A spin glass with local fields on the kagome lattice, repeating every 27 sites

The infinite kagome lattice consists of the integer points (x, y) with x and y not both even, with metric R² = x² + xy + y². Spins σ = ±1 have H = −Σ J σσ′ − Σ η σ, with bonds on the pairs at R² = 1. The couplings have periods (6,0) and (0,6). A cell's sites are a (1,0), b (3,0), c (5,0), d (0,1), e (1,1), f (2,1), g (3,1), h (4,1), i (5,1), j (1,2), k (3,2), l (5,2), m (0,3), n (1,3), o (2,3), p (3,3), q (4,3), r (5,3), s (1,4), t (3,4), u (5,4), v (0,5), w (1,5), x (2,5), y (3,5), z (4,5), A (5,5). Two letters name a bond, which may cross into the next cell. Unless listed, J = 1 and η = 0.

Sample 1: J = −1 on fj; η = −1 on n; η = 1 on o; η = −2 on z; η = 2 on g.
Sample 2: J = −1 on ax, bf, ci, cv, gk, lq, mn, pq, ty; η = −1 on q; η = 1 on u, A; η = −2 on i, k, t; η = 2 on m, w, x.
Sample 3: J = −1 on bz, cA, ej, lq, vw; η = 1 on d, h, v; η = −2 on n; η = 2 on e, f, u.
Sample 4: J = −1 on dl, hk, lr, qr; η = −2 on w; η = 2 on f, s.

Bound each sample's ground-state energy per cell, E₀, over all configurations of the infinite lattice.

Per cell, E = −S + 2W, where S is the sum of the strengths |J| and |η|, and W is that sum over the broken (positive) terms. A loop with a negative product of J, or a path [a…b] with a negative product of J and its two end fields, must break one of these terms. If such loops and paths are weighted so that those through each term add to at most its strength, their total weight is at most W. Those tried here repeat no letter, paths have at most 6 terms, and loops must close in the infinite lattice.

Sample 1 has S = 60. Its shortest candidates have 3 terms ([no], efj), and the best weights give W ≥ 2. Breaking ef, no in every cell would pay for these, but gives [gbz] no break. Allowing up to 4, 5 terms (4, 7 candidates) gives 3, 4.
The certificate puts weight 1 on efj, [no], [gfbz], [gbyz]. So E₀ ≥ −60 + 2·4 = −52.
Setting σ = +1 on the whole cell breaks fj, n, z (a single letter is a field), so W = 4 and E₀ = −52. The shortest loops and paths proved 50% of W.

Sample 2 has S = 69. Its shortest candidates have 3 terms ([tx], awx, bfg, chi, cvA, ghk, jmn, lqr, pqt, txy), and the best weights give W ≥ 9. Breaking aw, bf, ch, cv, gh, jm, lq, pq, tx in every cell would pay for these, but gives [mrq] no break. Allowing up to 4, 5, 6 terms (18, 41, 97 candidates) gives 19/2, 11, 12.
The certificate puts weight 1 on awx, bfg, chi, ghk, pqt, txy, [qru], [ilrm], [kosw], [wvcA], mnsvAu, [idejm]. So E₀ ≥ −69 + 2·12 = −45.
Setting σ = +1 only on b, m, q, r, s, u, v, w, x, y, z, A breaks aw, bg, ci, cA, gk, jm, lr, ns, os, qt, tx, q, so W = 12 and E₀ = −45. The shortest loops and paths proved 75% of W. A ground state can break terms with spare strength only at zero density, and here these are ad, ae, by, bz, dl, ef, fj, jn, kp, lq, no, op, uz, yz, zA, k, t, x.

Sample 3 has S = 65. Its shortest candidates have 3 terms (byz, cvA, efj, lqr, svw), and the best weights give W ≥ 5. Breaking by, cv, ef, lq, sv in every cell would pay for these, but gives [ejf] no break. Allowing up to 4, 5 terms (9, 23 candidates) gives 6, 7.
The certificate puts weight 1 on byz, cvA, efj, lqr, svw, [nmu], [hkon]. So E₀ ≥ −65 + 2·7 = −51.
Setting σ = +1 on the whole cell breaks bz, cA, ej, lq, vw, n, so W = 7 and E₀ = −51. The shortest loops and paths proved 71% of W.

Sample 4 has S = 60. Its shortest candidates have 3 terms ([sw], dil, ghk), and the best weights give W ≥ 3. Breaking di, gh, sw in every cell would pay for these, but gives [svw] no break. Allowing up to 4, 5, 6, 7, 8 terms (4, 5, 12, 26, 68 candidates) gives 4, 4, 5, 26/5, 6.
The certificate puts weight 1 on [sw]; 1/2 on [svw], [feaw], adlicvw, bgkhcAz, dejmrli, fghkonj, bytqlruz, dihgkpql, mrqtxyzu, pqruAzyt. So E₀ ≥ −60 + 2·6 = −48.
Setting σ = +1 on the whole cell breaks dl, hk, lr, qr, w, so W = 6 and E₀ = −48. The shortest loops and paths proved 50% of W.

All this took 0.3 s, with the cell's loops and paths already listed.